Density-matrix bounds for aminoborane (H₂BNH₂) as the orbital space grows

The model geometry is planar C2v, with these bond lengths in Å: B–N 1.39; B–H1, B–H2 1.21; N–H3, N–H4 1.01. Angles: H1–B–N 119°, H3–N–B 123°. H(M) is the Coulomb Hamiltonian of 10 electrons in the 5 highest filled orbitals of restricted Hartree–Fock/cc-pVDZ and the first M − 5 of their MP2 natural virtual orbitals, with 3 inner orbitals (3 a₁) kept full. This finite model is defined by its integrals in double precision, and its lower bounds say nothing about the continuum.

Orbitals (C2v labels; main atomic weights; outer means beyond the valence shells):
1 (a₁): σ(B–N); N 2p 47%, B 2s 26%
2 (b₂): σ(N–H); N 2p 57%, H3/H4 1s 33%
3 (a₁): σ(B–N, B–H); H1/H2 1s 35%, B 2p 30%, N 2p 19%
4 (b₂): σ(B–H); H1/H2 1s 49%, B 2p 42%
5 (b₁): π(B–N); N 2p 83%, B 2p 16%
6 (b₁): π*(B–N); B 2p 65%, N 2p 16%, non-valence 19%
7 (b₂): σ*(N–H); H3/H4 1s 59%, N 2p 36%
8 (a₁): σ*(B–N); N 2p 30%, B 2s 22%, H3/H4 1s 21%
9 (b₂): σ*(B–H); B 2p 44%, H1/H2 1s 42%, non-valence 14%
10 (a₁): σ*(B–H); H1/H2 1s 42%, B 2p 28%
11 (a₁): partly outer

E(M) is its lowest singlet eigenvalue, in millihartree (mEh) from the Hartree–Fock determinant Φ, at −81.4991 hartree. How tight are the lower bounds at M = 6, 8, 9, 10 and 11, and does a bound for one space hold in the next?

Energy bounds are rounded outwards (lower ones down, upper ones up), and the tabulated MP2, CCSD and CCSD(T) energies towards E. The gaps and percentages that follow come from the printed numbers, and are rounded up where marked ≤.

⟨H⟩ is linear in the one- and two-electron density matrices (the moments), so its minimum under conditions that every state obeys is a lower bound, here certified in interval arithmetic. The minimizing moments are called the optimum. With annihilators a, occupations n = a†a and their total N, ⟨B†B⟩ ≥ 0 for any linear combination B of monomials aa (D), a†a† (Q) or a†a (G). For aaa (T1) or a†aa (T2), the three-electron terms cancel in ⟨B†B + BB†⟩ ≥ 0. The moments are spin-invariant, and obey the sum rules ⟨X(N − 10)⟩ = ⟨XS_z⟩ = 0 for X = 1 or a†a.

The MP2 occupations of orbitals 6 to 11 are 0.024, 0.016, 0.016, 0.012, 0.011, 0.0088. Full CI gives the trial states Ψ, which are numerically exact.
M | determinants | totally symmetric singlet functions | distinct moments | E ≤
6 | C(6,5)² = 36 | 9 | 120 | −14.3745
8 | C(8,5)² = 3,136 | 326 | 337 | −60.7898
9 | C(9,5)² = 15,876 | 1,408 | 534 | −71.256
10 | C(10,5)² = 63,504 | 5,068 | 806 | −85.427
11 | C(11,5)² = 213,444 | 15,744 | 1,189 | −98.23

Lower bounds, each with its gap over the correlation energy −E(M) and its seconds (– was not run):
M | DQ | DQG | DQG+T1 | DQG+T1+T2
6 | −14.3746 (≤ 0.00070%, 0.02) | −14.3746 (≤ 0.00070%, 0.03) | −14.3746 (≤ 0.00070%, 0.05) | −14.3746 (≤ 0.00070%, 0.2)
8 | −316 (420%, 0.05) | −63.36 (4.2%, 0.1) | −61.973 (1.9%, 0.2) | −60.9116 (0.20%, 1.5)
9 | −442 (520%, 0.1) | −81.10 (14%, 0.2) | −74.97 (5.2%, 0.5) | −71.471 (0.30%, 3.7)
10 | −860 (907%, 0.2) | −105.33 (23%, 0.4) | −91.57 (7.2%, 1) | −85.765 (0.40%, 8.9)
11 | −1258 (1181%, 0.6) | −126.1 (28%, 0.8) | −108.09 (10%, 2.3) | –
At M = 6 there are only two holes, for which Q is exact.

At M = 8 (moments are uncertified), the DQG optimum violates T1, for example on orbitals 1 [σ(B–N)], 2 [σ(N–H)], 3 [σ(B–N, B–H)], 7 [σ*(N–H)] and 8 [σ*(B–N)]. Take B₁ = a₈↑a₇↓a₂↑, B₂ = a₈↓a₈↑a₃↑ and B₃ = a₈↓a₈↑a₁↑ (braces are anticommutators).
rounded mean of | Ψ | DQG
{B₁†, B₁} = n₂↑n₇↓n₈↑ + (1−n₂↑)(1−n₇↓)(1−n₈↑) = 1 − n₂↑ − n₇↓ − n₈↑ + n₂↑n₇↓ + n₂↑n₈↑ + n₇↓n₈↑ | 0.0038 | 0.0038
{B₂†, B₂} = n₃↑n₈↑n₈↓ + (1−n₃↑)(1−n₈↑)(1−n₈↓) | 0.0021 | 0.0016
{B₃†, B₃} = n₁↑n₈↑n₈↓ + (1−n₁↑)(1−n₈↑)(1−n₈↓) | 0.0018 | 0.0010
{B₁†, B₂} = −[n₈↑ + (1−n₈↑)]a†₂↑a†₇↓a₈↓a₃↑ = −a†₂↑a†₇↓a₈↓a₃↑ | 0.0007 | 0.0014
{B₁†, B₃} = −[n₈↑ + (1−n₈↑)]a†₂↑a†₇↓a₈↓a₁↑ = −a†₂↑a†₇↓a₈↓a₁↑ | 0.0007 | 0.0014
{B₂†, B₃} = [n₈↑n₈↓ − (1−n₈↑)(1−n₈↓)]a†₃↑a₁↑ = −(1 − n₈↑ − n₈↓)a†₃↑a₁↑ | −0.0011 | −0.0014
For B = B₁ − B₂ − B₃, the last column gives ⟨B†B + BB†⟩ = 0.0038 + 0.0016 + 0.0010 − 2×0.0014 − 2×0.0014 − 2×0.0014 = −0.0020, against 0.0027 in Ψ. Alone, this 3×3 block gives E ≥ −63.30, closing 2.3% of the gap.

At M = 8, the DQG optimum violates T2, for example on orbitals 1 [σ(B–N)], 2 [σ(N–H)], 7 [σ*(N–H)] and 8 [σ*(B–N)]. Take B₁ = a†₇↓a₇↑a₁↑ and B₂ = a†₈↓a₇↑a₂↑.
rounded mean of | Ψ | DQG
{B₁†, B₁} = n₁↑n₇↑(1−n₇↓) + (1−n₁↑)(1−n₇↑)n₇↓ = n₇↓ + n₁↑n₇↑ − n₁↑n₇↓ − n₇↑n₇↓ | 0.0036 | 0.0026
{B₂†, B₂} = n₂↑n₇↑(1−n₈↓) + (1−n₂↑)(1−n₇↑)n₈↓ | 0.0011 | −0.0002
{B₁†, B₂} = −[n₇↑ + (1−n₇↑)]a†₁↑a†₈↓a₇↓a₂↑ = −a†₁↑a†₈↓a₇↓a₂↑ | 0.0007 | 0.0014
The last column's −0.0002 for B₂ is already impossible, and the cross term makes it worse. For B = B₁ − 2B₂, ⟨B†B + BB†⟩ = 0.0026 − 4×0.0002 − 4×0.0014 = −0.0038, against 0.0052 in Ψ. Alone, this 2×2 block gives E ≥ −63.30, closing 2.3% of the gap.

At M = 9, the DQG optimum violates T1, for example on orbitals 4 [σ(B–H)], 5 [π(B–N)] and 6 [π*(B–N)]. Take B₁ = a₅↓a₅↑a₄↑ and B₂ = a₆↓a₆↑a₄↑.
rounded mean of | Ψ | DQG
{B₁†, B₁} = n₄↑n₅↑n₅↓ + (1−n₄↑)(1−n₅↑)(1−n₅↓) = 1 − n₄↑ − n₅↑ − n₅↓ + n₄↑n₅↑ + n₄↑n₅↓ + n₅↑n₅↓ | 0.9776 | 0.9794
{B₂†, B₂} = n₄↑n₆↑n₆↓ + (1−n₄↑)(1−n₆↑)(1−n₆↓) | 0.0114 | 0.0072
{B₁†, B₂} = [n₄↑ + (1−n₄↑)]a†₅↑a†₅↓a₆↓a₆↑ = a†₅↑a†₅↓a₆↓a₆↑ | −0.0894 | −0.0923
In the last column the cross term's size exceeds the Cauchy–Schwarz limit √(0.9794×0.0072) = 0.0840. For B = B₁ + 9B₂, ⟨B†B + BB†⟩ = 0.9794 + 81×0.0072 − 18×0.0923 = −0.0988, against 0.2918 in Ψ. Alone, this 2×2 block gives E ≥ −81.08, closing 0.2% of the gap.

At M = 9, the DQG optimum violates T2, for example on orbitals 2 [σ(N–H)], 4 [σ(B–H)], 5 [π(B–N)], 6 [π*(B–N)] and 9 [σ*(B–H)]. Take B₁ = a†₆↓a₄↑a₂↑ and B₂ = a†₅↓a₉↑a₄↑.
rounded mean of | Ψ | DQG
{B₁†, B₁} = n₂↑n₄↑(1−n₆↓) + (1−n₂↑)(1−n₄↑)n₆↓ = n₆↓ + n₂↑n₄↑ − n₂↑n₆↓ − n₄↑n₆↓ | 0.9760 | 0.9771
{B₂†, B₂} = n₄↑(1−n₅↓)n₉↑ + (1−n₄↑)n₅↓(1−n₉↑) | 0.0010 | −0.0003
{B₁†, B₂} = −[n₄↑ + (1−n₄↑)]a†₂↑a†₅↓a₉↑a₆↓ = −a†₂↑a†₅↓a₉↑a₆↓ | 0.0160 | 0.0340
The last column's −0.0003 for B₂ is already impossible, and the cross term makes it worse. For B = B₁ − 17B₂, ⟨B†B + BB†⟩ = 0.9771 − 289×0.0003 − 34×0.0340 = −0.2656, against 0.7210 in Ψ. Alone, this 2×2 block gives E ≥ −81.05, closing 0.5% of the gap.

The best bounds enclose the fall in E at each step. The last two columns name the first trial state that lies below the smaller space's lower bound.
step | at least | at most | undercuts DQG | undercuts DQ
6 → 8 | −14.3746 − (−60.7898) = 46.4152 | −14.3745 − (−60.9116) = 46.5371 | M = 8 | M = 8
8 → 9 | −60.9116 − (−71.256) = 10.3444 | −60.7898 − (−71.471) = 10.6812 | M = 9 | none here
9 → 10 | −71.471 − (−85.427) = 13.956 | −71.256 − (−85.765) = 14.509 | M = 10 | none here
10 → 11 | −85.765 − (−98.23) = 12.465 | −85.427 − (−108.09) = 22.663 | none here | none here
So a bound does not carry over: the best one for M = 6, 8, 9 or 10 is provably false in the next space.

Floating-point approximations, and the side of E(M) on which the bounds put them:
M | MP2 | CCSD | CCSD(T)
6 | −9.5 above | −14.3746 undecided | −14.3746 undecided
8 | −53.4 above | −60.50 above | −60.603 above
9 | −63.1 above | −70.78 above | −71.05 above
10 | −72.9 above | −84.82 above | −85.20 above
11 | −82.7 above | −97.41 above | −97.96 above
With all 40 virtual orbitals, MP2 gives −208.7.